An electron in a fourfold-symmetric island with 5 facets

In nm, the crystal is cut out by z ≥ 0 and x + z ≤ 5, with their images under x → −x, y → −y and x ↔ y. Bound the lowest eigenvalue λ of the continuum −∇² with hard walls, and the confinement energy 38.1λ/m meV for an effective mass of m = 0.2 electron masses.

Bounds are rounded outwards (lower ones down, upper ones up). Gaps, percentages and energies in meV come from the printed bounds.

facet | copies | corners | area | distance from (0, 0, 2) | copies×area/distance
z = 0 | 1 | (−5, −5, 0), (5, −5, 0), (5, 5, 0), (−5, 5, 0) | 100 | 2 | 50
x + z = 5 | 4 | (5, −5, 0), (5, 5, 0), (0, 0, 5) | 25√2 | 3√2/2 | 200/3

The volume is 200/3 + 100 = 500/3, and a ball of that volume has a lower level (Faber–Krahn), so λ ≥ 0.8468. A trial state that is constant on scaled copies of the surface gives λ ≤ π²Σ(area/distance)/(3×volume) ≈ π²×116.67/(3×166.67), at most 2.303.

The section at height z has the area S = 100 − 40z + 4z² for 0 ≤ z ≤ 5. By Faber–Krahn in the plane it costs at least V = (2.4048255…)²π/S, so the lowest level of −f″ + Vf is a lower bound. With each slab's least V, integrate −f″ + Vf = 1.09f downwards from f(5) = 0:

down to z | largest S | V ≥ | −f′/f
4.75 | 0.2500 | 72.6 | 8.71
4.5 | 1.000 | 18.1 | 4.52
4.25 | 2.250 | 8.07 | 3.04
4 | 4.000 | 4.54 | 2.25
3.75 | 6.250 | 2.90 | 1.74
3.5 | 9.000 | 2.01 | 1.38
3.25 | 12.25 | 1.48 | 1.10
3 | 16.00 | 1.13 | 0.870
2.75 | 20.25 | 0.897 | 0.674
2.5 | 25.00 | 0.726 | 0.498
2.25 | 30.25 | 0.600 | 0.333
2 | 36.00 | 0.504 | 0.170
1.75 | 42.25 | 0.430 | 0.0025
1.5 | 49.00 | 0.370 | −0.180
1.25 | 56.25 | 0.322 | −0.393
1 | 64.00 | 0.283 | −0.665
0.75 | 72.25 | 0.251 | −1.06
0.5 | 81.00 | 0.224 | −1.75
0.25 | 90.25 | 0.201 | −3.56
0 | 100.0 | 0.181 | −41

With no node, λ ≥ 1.09. Among states even under x → −x and y → −y, Liu's Crouzeix–Raviart bound (10934 faces) puts the first two levels above 1.23 and 2.4. Given the second, Lehmann–Goerisch turns each Ritz upper bound into a lower one, here with polynomials on 50 tetrahedra:

degree | functions | lower | upper | gap/upper | time
2 | 59 | 1.30 | 1.43 | 9.1% | 20 ms
3 | 206 | 1.3669 | 1.3723 | 0.39% | 40 ms
4 | 498 | 1.36977 | 1.37013 | 0.026% | 80 ms
6 | 1717 | 1.369972 | 1.370006 | 0.0025% | 0.4 s

With 1.369972 ≤ λ ≤ 1.370006, the energy is 260.979 to 260.987 meV, of which Faber–Krahn proves 62% and the slices 80%. The lowest level that is odd under x → −x lies in [2.2550, 2.2568], by the same method, so it is 168.59 to 168.95 meV higher.